Three spins coupled to one boson mode

X and Z are Pauli matrices, a string is a product of them, and a annihilates a boson. Enclose the lowest eigenvalue E₀ of
  (a) H = −2Z₁Z₂ − 3X₁ − 3X₂ − X₃ + a†a + (a + a†)(Z₁ + Z₂ + Z₃)
  (b) H = −2Z₁Z₂ − 2X₁ − X₂ − X₃ + 2a†a + (a + a†)(Z₁ + Z₂ + Z₃)
  (c) H = −Z₁Z₂ − 4X₁ − 3X₂ − X₃ + 2a†a + (a + a†)(2Z₁ + Z₂ + 2Z₃)
  (d) H = Z₁Z₂ − 4X₁ − X₂ − 4X₃ + 4a†a + (a + a†)(Z₁ + Z₂ + Z₃)

Bounds are rounded outwards (lower ones down, upper ones up). Percentages come from the rounded numbers as printed.

(a) A mode of frequency ω that couples to a spin operator Q has ωa†a + (a + a†)Q = ω(a + Q/ω)†(a + Q/ω) − Q²/ω. The first term is nonnegative, and is dropped. Here Q²/ω is
  (Z₁ + Z₂ + Z₃)²/1 = 3 + 2Z₁Z₂ + 2Z₁Z₃ + 2Z₂Z₃, for a
so H ≥ −3 + K, with K = −4Z₁Z₂ − 3X₁ − 3X₂ − X₃ − 2Z₁Z₃ − 2Z₂Z₃. On any set of mutually anticommuting strings P, Σ⟨P⟩² ≤ 1, because the operator Σ⟨P⟩P has the mean Σ⟨P⟩² and squares to that same number. These inequalities can be added with weights. The weighted sets
  4 × {Z₁Z₂, X₁}
  2 × {Z₁Z₂, X₂}
  1 × {X₁, Z₁Z₃}
  2 × {X₃, Z₁Z₃}
  3 × {X₂, Z₂Z₃}
add up to 6⟨Z₁Z₂⟩² + 5⟨X₁⟩² + 5⟨X₂⟩² + 2⟨X₃⟩² + 3⟨Z₁Z₃⟩² + 3⟨Z₂Z₃⟩² ≤ 12. By Cauchy–Schwarz, with each squared coupling divided by its coefficient in that sum,
  ⟨K⟩² ≤ 12·(16/6 + 9/5 + 9/5 + 1/2 + 4/3 + 4/3) = 566/5,
so E₀ ≥ −13.6396.

For an upper bound, give the spins (⟨Z⟩, ⟨X⟩) = (0.96, 0.28), (0.96, 0.28), (0.96, 0.28), so that ⟨Q⟩ is 2.88 for a. A coherent state with a = −⟨Q⟩/ω adds −⟨Q⟩²/ω, and ⟨H⟩ = −2·0.96·0.96 − 3·0.28 − 3·0.28 − 0.28 − 8.2944 = −12.0976.

Hence −13.6396 ≤ E₀ ≤ −12.0976, a gap of 13% of the trial energy's depth below the mean over all spin states with no bosons (at 0). Numerically (uncertified) E₀ ≈ −12.2258, so the lower bound has 92% of the slack.

(b) Here Q²/ω is
  (Z₁ + Z₂ + Z₃)²/2 = 3/2 + Z₁Z₂ + Z₁Z₃ + Z₂Z₃, for a
so H ≥ −3/2 + K, with K = −3Z₁Z₂ − 2X₁ − X₂ − X₃ − Z₁Z₃ − Z₂Z₃. The weighted sets
  10 × {Z₁Z₂, X₁}
  2 × {Z₁Z₂, X₂}
  4 × {X₃, Z₁Z₃}
  3 × {X₂, Z₂Z₃}
  1 × {X₃, Z₂Z₃}
add up to 12⟨Z₁Z₂⟩² + 10⟨X₁⟩² + 5⟨X₂⟩² + 5⟨X₃⟩² + 4⟨Z₁Z₃⟩² + 4⟨Z₂Z₃⟩² ≤ 20. By Cauchy–Schwarz,
  ⟨K⟩² ≤ 20·(9/12 + 4/10 + 1/5 + 1/5 + 1/4 + 1/4) = 41,
so E₀ ≥ −3/2 − √41 ≥ −7.9032.

For an upper bound, give the spins (⟨Z⟩, ⟨X⟩) = (−0.96, 0.28), (−0.96, 0.28), (−0.96, 0.28), so that ⟨Q⟩ is −2.88 for a. Then ⟨H⟩ = −2·(−0.96)·(−0.96) − 2·0.28 − 0.28 − 0.28 − 0.5·8.2944 = −7.1104.

Hence −7.9032 ≤ E₀ ≤ −7.1104, a gap of 11% of the trial energy's depth below the mean over all spin states with no bosons (at 0). Numerically E₀ ≈ −7.2139, so the lower bound has 87% of the slack.

(c) Here Q²/ω is
  (2Z₁ + Z₂ + 2Z₃)²/2 = 9/2 + 2Z₁Z₂ + 4Z₁Z₃ + 2Z₂Z₃, for a
so H ≥ −9/2 + K, with K = −3Z₁Z₂ − 4X₁ − 3X₂ − X₃ − 4Z₁Z₃ − 2Z₂Z₃. The weighted sets
  3 × {Z₁Z₂, X₁}
  3 × {Z₁Z₂, X₂}
  6 × {X₁, Z₁Z₃}
  2 × {X₃, Z₁Z₃}
  4 × {X₂, Z₂Z₃}
add up to 6⟨Z₁Z₂⟩² + 9⟨X₁⟩² + 7⟨X₂⟩² + 2⟨X₃⟩² + 8⟨Z₁Z₃⟩² + 4⟨Z₂Z₃⟩² ≤ 18. By Cauchy–Schwarz,
  ⟨K⟩² ≤ 18·(9/6 + 16/9 + 9/7 + 1/2 + 16/8 + 4/4) = 1016/7,
so E₀ ≥ −16.5476.

For an upper bound, give the spins (⟨Z⟩, ⟨X⟩) = (−0.96, 0.28), (−0.8, 0.6), (−1, 0), so that ⟨Q⟩ is −4.72 for a. Then ⟨H⟩ = −(−0.96)·(−0.8) − 4·0.28 − 3·0.6 − 0.5·22.2784 = −14.8272.

Hence −16.5476 ≤ E₀ ≤ −14.8272, a gap of 12% of the trial energy's depth below the mean over all spin states with no bosons (at 0). Numerically E₀ ≈ −15.0453, so the lower bound has 87% of the slack.

(d) Here Q²/ω is
  (Z₁ + Z₂ + Z₃)²/4 = 3/4 + (1/2)Z₁Z₂ + (1/2)Z₁Z₃ + (1/2)Z₂Z₃, for a
so H ≥ −3/4 + K, with K = (1/2)Z₁Z₂ − 4X₁ − X₂ − 4X₃ − (1/2)Z₁Z₃ − (1/2)Z₂Z₃. The weighted sets
  3 × {Z₁Z₂, X₁}
  1 × {X₁, Z₁Z₃}
  2 × {X₃, Z₁Z₃}
  1 × {X₂, Z₂Z₃}
  2 × {X₃, Z₂Z₃}
add up to 3⟨Z₁Z₂⟩² + 4⟨X₁⟩² + ⟨X₂⟩² + 4⟨X₃⟩² + 3⟨Z₁Z₃⟩² + 3⟨Z₂Z₃⟩² ≤ 9. By Cauchy–Schwarz,
  ⟨K⟩² ≤ 9·((1/4)/3 + 16/4 + 1 + 16/4 + (1/4)/3 + (1/4)/3) = 333/4,
so E₀ ≥ −3/4 − 3√37/2 ≥ −9.8742.

For an upper bound, give the spins (⟨Z⟩, ⟨X⟩) = (0, 1), (0, 1), (0, 1), so that ⟨Q⟩ is 0 for a. Then ⟨H⟩ = −4 − 1 − 4 = −9.

Hence −9.8742 ≤ E₀ ≤ −9, a gap of 9.7% of the trial energy's depth below the mean over all spin states with no bosons (at 0). Numerically E₀ ≈ −9.3982, so the lower bound has 54% of the slack.